Local energies of the spin-½ Ising–Heisenberg bond-alternating chain with a staggered field along x

Each cell n ∈ ℤ has spins aₙ and bₙ of length ½ (ħ = 1), and

H = Σₙ [aᶻₙbᶻₙ + 0.5 (bₙ·aₙ₊₁ + aˣₙ) − 0.5 bˣₙ].

Bound the ground-state energy per cell, e, by Barta's inequality with Jastrow functions.

Bounds are rounded outwards (lower ones down, upper ones and ⟨H⟩ up). Gaps come from the printed bounds.

Turning every aₙ by π about z leaves no positive off-diagonal element. The ground state is then nonnegative, so for any ψ > 0, e is an average of the local energy Hψ/ψ per cell over configurations, and at least its minimum. A pattern lists the sites in the order a₁, b₁, a₂, … and repeats.

For ψ = 1 the local energy is −0.125 on ↑↑, −1.125 on ↑↓, −0.625 on ↑↑↑↓, −11/24 on ↑↑↑↑↑↓ and −19/24 on ↑↑↑↓↑↓, and a search of all patterns finds nothing lower than −1.125.

For ψ = Πₙ u^(2 aᶻₙbᶻₙ) v^(2 bᶻₙaᶻₙ₊₁), lowering bᶻₙ and raising aᶻₙ₊₁ multiplies ψ by u^(−2aᶻₙ + 2bᶻₙ₊₁); lowering aᶻₙ, by u^(−2bᶻₙ) v^(−2bᶻₙ₋₁); lowering bᶻₙ, by u^(−2aᶻₙ) v^(−2aᶻₙ₊₁) (with the values before the move).

pattern | local energy | at u = 3/4, v = 3/5
↑↑ | 0.375 − 0.5u⁻¹v⁻¹ | −0.7361
↑↓ | −0.375 − 0.5uv − 0.25u² | −0.7406
↑↑↑↓ | −0.125 − 0.125(u⁻¹v⁻¹ + u⁻¹v + uv⁻¹ + uv) | −0.7153
↑↑↓↓ | 0.125 − 0.25u⁻² − 0.5u⁻¹v | −0.7194
↑↓↓↑ | −0.125 − 0.5uv⁻¹ | −0.7500
↑↑↑↓↓↑ | 1/24 − (1/6)u⁻¹v⁻¹ − (1/3)uv⁻¹ | −0.7454
↑↓↑↓↓↑ | −5/24 − (1/3)uv⁻¹ − (1/6)uv − (1/12)u² | −0.7469

Each piece of the local energy depends on at most four consecutive spins, so a configuration is a path through overlapping words, and the lowest is a cycle. The table shows a few, including the lowest from a search of them all, the pattern ↑↓↓↑, so e ≥ −0.75.

A matrix-product state of bond dimension 16 gives e ≤ −0.72234. Each row below optimizes one factor for every product of z components of its type and of even degree. Distances count places in the order above. The factors printed above were simplified, so a row of the same type can do better. A gap is the distance to −0.72234 as a fraction of |e| ≈ 0.72234.

products | factors | e ≥ | gap | some lowest patterns | ⟨H⟩ in ψ | time
pairs, distance ≤ 1 | 2 | −0.738 | 2.2% | ↓↑, ↓↓, ↑↑↓↓ | −0.72200 | 0.01 s
pairs, distance ≤ 2 | 4 | −0.738 | 2.2% | ↑↑, ↓↑, ↓↓ | −0.72200 | 0.01 s
pairs, distance ≤ 3 | 6 | −0.7307 | 1.2% | ↓↑, ↑↑↓↓, ↑↓↑↓↓↑ | −0.72226 | 0.02 s
pairs, distance ≤ 4 | 8 | −0.7307 | 1.2% | ↑↑, ↑↓, ↓↑ | −0.72226 | 0.03 s
pairs, distance ≤ 5 | 10 | −0.7295 | 0.99% | ↑↑, ↑↓, ↓↑ | −0.72222 | 0.2 s
pairs, distance ≤ 6 | 12 | −0.7295 | 0.99% | ↑↑, ↑↓, ↓↑ | not computed | 0.5 s
degree ≤ 4, distance ≤ 3 | 8 | −0.7245 | 0.30% | ↑↓, ↓↑, ↑↓↓↑ | −0.72233 | 0.04 s
degree ≤ 4, distance ≤ 4 | 16 | −0.7243 | 0.27% | ↑↓, ↓↑, ↑↓↓↑ | −0.72233 | 0.07 s

So local energies and that state give −0.7243 ≤ e ≤ −0.72234. The lower bound comes from the optimized factors of the row “degree ≤ 4, distance ≤ 4”, by a separate certificate that is not printed. For comparison, locally translation-invariant density matrices on seven spins give e ≥ −0.72264 (0.4 s), a gap of 0.00030, which is 6.5 times narrower than the 0.00196 of local energies. Altogether, with those density matrices, −0.72264 ≤ e ≤ −0.72234.